3-state Potts model on the three-layer fcc(111) film, with J₁, J₁′, J₁″, J₂ and J₃′

The infinite three-layer fcc(111) film consists of the integer points (x, y, z) with x − y ≡ z mod 3 and z = 0, 2 (type A) or 1 (type B), with metric R² = x² + xy + y² + 2z². Each site has one of 3 colours s, and H = Σ J δ(sᵢ, sⱼ), counting each pair once, with couplings labelled by symmetry class.

class | R² | example | pairs per site
1 | 3 | (0,0,0) to (1,1,0), A–A | 2
1′ | 3 | (0,0,0) to (1,0,1), A–B | 2
1″ | 3 | (1,0,1) to (0,2,1), B–B | 1
2 | 6 | (0,0,0) to (0,2,1), A–B | 2
3′ | 9 | (0,0,0) to (3,0,0), A–A, Δz = 0 | 2

Bound the ground-state energy per site, E₀, for (J₁, J₁′, J₁″, J₂, J₃′) = (3, −2, −1, −1, 1), (4, −3, 1, 1, 1) and (20, 12, 21, 9, 3).

With spatial averages P = ⟨δ(sᵢ, sⱼ)⟩, the energy per site is E = 2J₁P₁ + 2J₁′P₁′ + J₁″P₁″ + 2J₂P₂ + 2J₃′P₃′. An inequality that holds in every state of a small cluster can be averaged over all the cluster's symmetry images. That makes it a linear constraint on these moments in any configuration, periodic or not. Below, a, b, c, … are the values on a cluster's sites, in order, and brackets give the classes of their pairs. Each step adds a constraint that the last optimum violates, and minimizes E again. The steps were picked from a wider search, with the final certificate known.

For (3, −2, −1, −1, 1), E = 6P₁ − 4P₁′ − P₁″ − 2P₂ + 2P₃′. Term by term, E ≥ −7 at the moments (P₁, P₁′, P₁″, P₂, P₃′) = (0, 1, 1, 1, 0).
On the right triangle a (0,0,0), b (3,0,0), c (1,0,1) [ac in class 1′; bc in 2; ab in 3′], weights 1, 1, −1 give ⟨Σ N²⟩ = 3 − 2P₁′ − 2P₂ + 2P₃′ ≥ 1, or L₁ = 1 − P₁′ − P₂ + P₃′ ≥ 0. Here N is the total weight of the sites of one colour, and 3 integers with a given sum have the least Σ N² when as equal as possible. It was −1 at the last optimum; now linear programming gives E ≥ −5 at (0, 1, 1, 1, 1).
On the equilateral triangle a (0,0,0), b (1,1,0), c (1,0,1) [ab in 1; ac, bc in 1′], weights 1, 1, −1 give ⟨Σ N²⟩ = 3 + 2P₁ − 4P₁′ ≥ 1, or L₂ = 1 + P₁ − 2P₁′ ≥ 0. It was −1; now E ≥ −4 at (0, 1/2, 1, 1, 1/2).
On (0,0,0), (1,0,1), (0,2,1) [ab in 1′; bc in 1″; ac in 2], weights 1, 1, −1 give ⟨Σ N²⟩ = 3 + 2P₁′ − 2P₁″ − 2P₂ ≥ 1, or L₃ = 1 + P₁′ − P₁″ − P₂ ≥ 0. It was −1/2, but (0, 1/2, 1, 1/2, 0) still reaches −4.
On the tetrahedron a (0,0,0), b (3,0,0), c (1,1,0), d (1,0,1) [ac, bc in 1; ad, cd in 1′; bd in 2; ab in 3′], weights 1, 1, 1, −1 give ⟨Σ N²⟩ = 4 + 4P₁ − 4P₁′ − 2P₂ + 2P₃′ ≥ 1+1, or L₄ = 1 + 2P₁ − 2P₁′ − P₂ + P₃′ ≥ 0. It was −1/2; now E ≥ −3 at (0, 1/2, 1, 1/2, 1/2).
On the rhombus a (2,−1,0), b (0,0,0), c (3,0,0), d (1,1,0) [ab, ac, ad, bd, cd in 1; bc in 3′], unit weights give ⟨Σ N²⟩ = 4 + 10P₁ + 2P₃′ ≥ 4+1+1, or L₅ = −1 + 5P₁ + P₃′ ≥ 0. It was −1/2; now E ≥ −25/9 at (1/9, 5/9, 1, 5/9, 4/9).
On the regular tetrahedron a (2,−1,0), b (0,0,0), c (1,1,0), d (1,0,1) [ab, ac, bc in 1; ad, bd, cd in 1′], weights 1, 1, 1, −1 give ⟨Σ N²⟩ = 4 + 6P₁ − 6P₁′ ≥ 1+1, or L₆ = 1 + 3P₁ − 3P₁′ ≥ 0. It was −1/3; now E ≥ −8/3 at (1/6, 1/2, 1, 1/2, 1/6).
The certificate is E + 8/3 = (1/3)L₃ + (5/3)L₄ + (1/3)L₅ + (1/3)L₆ + (2/3)(1 − P₁″), in which no term is negative. From above, a search of periodic cells suggests colour 1 at (0,0,0), (0,1,2); colour 2 at (3,0,0), (2,0,2); otherwise colour 3, with periods (2,2,0), (−2,4,0) (12-site cell). Per cell 4 of 24, 12 of 24, 12 of 12, 12 of 24 and 4 of 24 pairs are alike, which matches the optimum, so E₀ = −8/3.
Relative to the ordering energy (a uniformly random configuration’s energy minus this one’s), 1/3 + 8/3 = 3, the gap went 144%, 78%, 44%, 44%, 11%, 3.7%, 0, and dropping one constraint reopens it to 6.7% (L₃), 7.9% (L₄), 11% (L₅) or 3.7% (L₆). For general couplings the multipliers are (J₁ + J₁′ − 5J₂ − 5J₃′)/3 on L₃, (5J₃′ − J₁ − J₁′ − J₂)/3 on L₄, (J₁ + J₁′ + J₂ + J₃′)/3 on L₅, (J₁ − J₁′ − J₂ − 5J₃′)/3 on L₆ and (5J₂ + 5J₃′ − J₁ − J₁′ − 3J₁″)/3 on (1 − P₁″). Varying J₁′ alone, the proof holds for −3 ≤ J₁′ ≤ −1.

For (4, −3, 1, 1, 1), E = 8P₁ − 6P₁′ + P₁″ + 2P₂ + 2P₃′. With L₁ to L₆, E ≥ −8/5 at (1/5, 8/15, 0, 0, 0).
On the centred triangle a (0,0,0), b (3,0,0), c (1,1,0), d (0,3,0) [ac, bc, cd in 1; ab, ad, bd in 3′], unit weights give ⟨Σ N²⟩ = 4 + 6P₁ + 6P₃′ ≥ 4+1+1, or L₇ = −1 + 3P₁ + 3P₃′ ≥ 0. It was −2/5; now E ≥ −4/3 at (1/6, 1/2, 0, 0, 1/6).
On the regular tetrahedron a (0,0,0), b (0,−1,1), c (1,0,1), d (−1,1,1) [ab, ac, ad in 1′; bc, bd, cd in 1″], weights −1, 1, 1, 1 give ⟨Σ N²⟩ = 4 − 6P₁′ + 6P₁″ ≥ 1+1, or L₈ = 1 − 3P₁′ + 3P₁″ ≥ 0. It was −1/2; now E ≥ −7/6 at (1/6, 1/2, 1/6, 0, 1/6).
The certificate is E + 7/6 = (1/4)L₅ + (5/3)L₆ + (7/12)L₇ + (1/3)L₈ + 2P₂. Take colour 1 at (0,0,0), (1,3,1), (0,1,2); colour 2 at (0,3,0), (1,0,1), (2,0,2); otherwise colour 3, with periods (2,2,0), (−2,4,0) (12-site cell). Per cell 4 of 24, 12 of 24, 2 of 12, 0 of 24 and 4 of 24 pairs are alike, which matches the optimum, so E₀ = −7/6.
Relative to the ordering energy, 7/3 + 7/6 = 7/2, the gap went 12%, 4.8%, 0, and dropping one constraint reopens it to 4.8% (L₅), 12% (L₆), 6.7% (L₇) or 4.8% (L₈). The simpler choice of colour 1 where x − y ≡ 0, 1, 2 mod 9; colour 2 for 6, 7, 8; otherwise colour 3 (9-site cell) has moments (1/3, 2/3, 1/3, 0, 0), so the certificate's nonzero term is L₅ = 2/3, and it lies (1/4)·(2/3) = 1/6 above the lower bound.

For (20, 12, 21, 9, 3), E = 40P₁ + 24P₁′ + 21P₁″ + 18P₂ + 6P₃′. With L₁ to L₈, E ≥ 6 at (0, 0, 0, 0, 1).
On the tetrahedron a (0,0,0), b (1,1,0), c (−1,2,0), d (1,0,1) [ab, ac, bc in 1; ad, bd in 1′; cd in 2], unit weights give ⟨Σ N²⟩ = 4 + 6P₁ + 4P₁′ + 2P₂ ≥ 4+1+1, or L₉ = −1 + 3P₁ + 2P₁′ + P₂ ≥ 0. It was −1; now E ≥ 40/3 at (1/3, 0, 0, 0, 0).
On the tetrahedron a (0,0,0), b (1,0,1), c (−1,1,1), d (0,2,1) [ab, ac in 1′; bc, bd, cd in 1″; ad in 2], unit weights give ⟨Σ N²⟩ = 4 + 4P₁′ + 6P₁″ + 2P₂ ≥ 4+1+1, or L₁₀ = −1 + 2P₁′ + 3P₁″ + P₂ ≥ 0. It was −1; now E ≥ 103/6 at (1/6, 1/4, 1/6, 0, 1/6).
On the square a (0,0,0), b (1,1,0), c (−1,1,1), d (0,2,1) [ab in 1; ac, bd in 1′; cd in 1″; ad, bc in 2], unit weights give ⟨Σ N²⟩ = 4 + 2P₁ + 4P₁′ + 2P₁″ + 4P₂ ≥ 4+1+1, or L₁₁ = −1 + P₁ + 2P₁′ + P₁″ + 2P₂ ≥ 0. It was −1/6; now E ≥ 325/18 at (1/18, 7/18, 1/18, 1/18, 13/18).
On the sites of L₁, weights −1, 1, 1 give ⟨Σ N²⟩ = 3 − 2P₁′ + 2P₂ − 2P₃′ ≥ 1, or L₁₂ = 1 − P₁′ + P₂ − P₃′ ≥ 0. It was −1/18; now E ≥ 289/16 at (1/16, 3/8, 1/16, 1/16, 11/16).
On the tetrahedron a (0,0,0), b (3,−1,1), c (1,0,1), d (2,1,1) [ac in 1′; bc, bd, cd in 1″; ab, ad in a further class 3, with R² = 9], weights −1, 1, 1, 1 give ⟨Σ N²⟩ = 4 − 2P₁′ + 6P₁″ − 4P₃ ≥ 1+1, or 1 − P₁′ + 3P₁″ − 2P₃ ≥ 0. On a (0,0,0), b (1,1,0), c (−1,2,0), d (0,3,0), e (1,0,1), f (−1,1,1), g (0,2,1) [ab, ac, bc, bd, cd in 1; ae, af, be, bg, cf, cg, dg in 1′; ef, eg, fg in 1″; ag, bf, ce in 2; de, df in 3; ad in 3′], unit weights give ⟨Σ N²⟩ = 7 + 10P₁ + 14P₁′ + 6P₁″ + 6P₂ + 2P₃′ + 4P₃ ≥ 9+4+4, or −5 + 5P₁ + 7P₁′ + 3P₁″ + 3P₂ + P₃′ + 2P₃ ≥ 0. Adding these two cancels P₃ and leaves L₁₃ = −4 + 5P₁ + 6P₁′ + 6P₁″ + 3P₂ + P₃′ ≥ 0. It was −3/16; now E ≥ 223/12 at (1/12, 5/12, 1/12, 0, 7/12).
On a (2,−1,0), b (0,0,0), c (3,0,0), d (1,1,0), e (−1,2,0), f (2,2,0), g (0,3,0), k (1,0,1), l (0,2,1), with [ab] for δ(a, b), add these lines, whose means follow the arrows:
  3([bd] + [be] + [cd] + [cf] + [de] + [df]) + 2([ac] + [ad] + [dg] + [fg]) + [ab] + [eg] → 28P₁
  2([bk] + [dk] + [dl] + [el]) → 8P₁′
  2[kl] → 2P₁″
  4([bl] + [ek]) + 2([ck] + [fl]) → 12P₂
  [af] + [cg] → 2P₃′
Over 3⁹ states the least sum is 8, so L₁₄ = −4 + 14P₁ + 4P₁′ + P₁″ + 6P₂ + P₃′ ≥ 0. It was −1/2; now E ≥ 689/36 at (5/36, 5/12, 1/12, 0, 11/36).
On a (2,−1,0), b (0,0,0), c (−2,1,0), d (1,1,0), e (−1,2,0), f (0,3,0), g (0,−1,1), k (1,0,1), l (−1,1,1), m (2,1,1), o (0,2,1), p (−2,3,1), add:
  3([bd] + [be] + [de]) + [ab] + [ad] + [bc] + [ce] + [df] + [ef] → 15P₁
  [ak] + [bk] + [bl] + [cl] + [dk] + [do] + [el] + [eo] + [fo] → 9P₁′
  2([kl] + [ko] + [lo]) + [gk] + [gl] + [km] + [lp] + [mo] + [op] → 12P₁″
  [ag] + [am] + [bo] + [cg] + [cp] + [dl] + [ek] + [fm] + [fp] → 9P₂
  [ae] + [bf] + [cd] → 3P₃′
Over 3¹² states the least sum is 8, so L₁₅ = −8 + 15P₁ + 9P₁′ + 12P₁″ + 9P₂ + 3P₃′ ≥ 0. It was −1/4; now E ≥ 115/6 at (1/6, 1/3, 1/6, 0, 1/6).
The certificate is E − 115/6 = (79/54)L₅ + (167/54)L₁₃ + (10/9)L₁₄ + (1/9)L₁₅ + (19/18)P₂. Take colour 1 at (−1,−1,0), (0,0,0), (4,1,0), (2,2,0), (1,0,1), (5,1,1), (−3,2,1), (1,3,1), (0,−2,2), (5,0,2), (0,1,2), (2,3,2); colour 2 at (1,−2,0), (−3,0,0), (1,1,0), (3,3,0), (0,−1,1), (−2,0,1), (2,1,1), (3,2,1), (1,−1,2), (2,0,2), (−3,1,2), (4,2,2); otherwise colour 3, with periods (−2,4,0), (9,0,0) (36-site cell). Per cell 12 of 72, 24 of 72, 6 of 36, 0 of 72 and 12 of 72 pairs are alike, which matches the optimum, so E₀ = 115/6.
Relative to the ordering energy, 109/3 − 115/6 = 103/6, the gap went 77%, 34%, 12%, 6.5%, 6.4%, 3.4%, 0.16%, 0, and dropping one constraint reopens it to 3.1% (L₅), 5.8% (L₁₃), 3.1% (L₁₄) or 0.16% (L₁₅). As P₁ = 1/6 − (11/54)L₅ − (13/54)L₁₃ + (1/9)L₁₄ + (1/9)L₁₅ − (17/18)P₂, any configuration within ε of E₀ has 1/6 − (17/19)ε ≤ P₁ ≤ 1/6 + ε.

The searches whose results were kept took 1 s.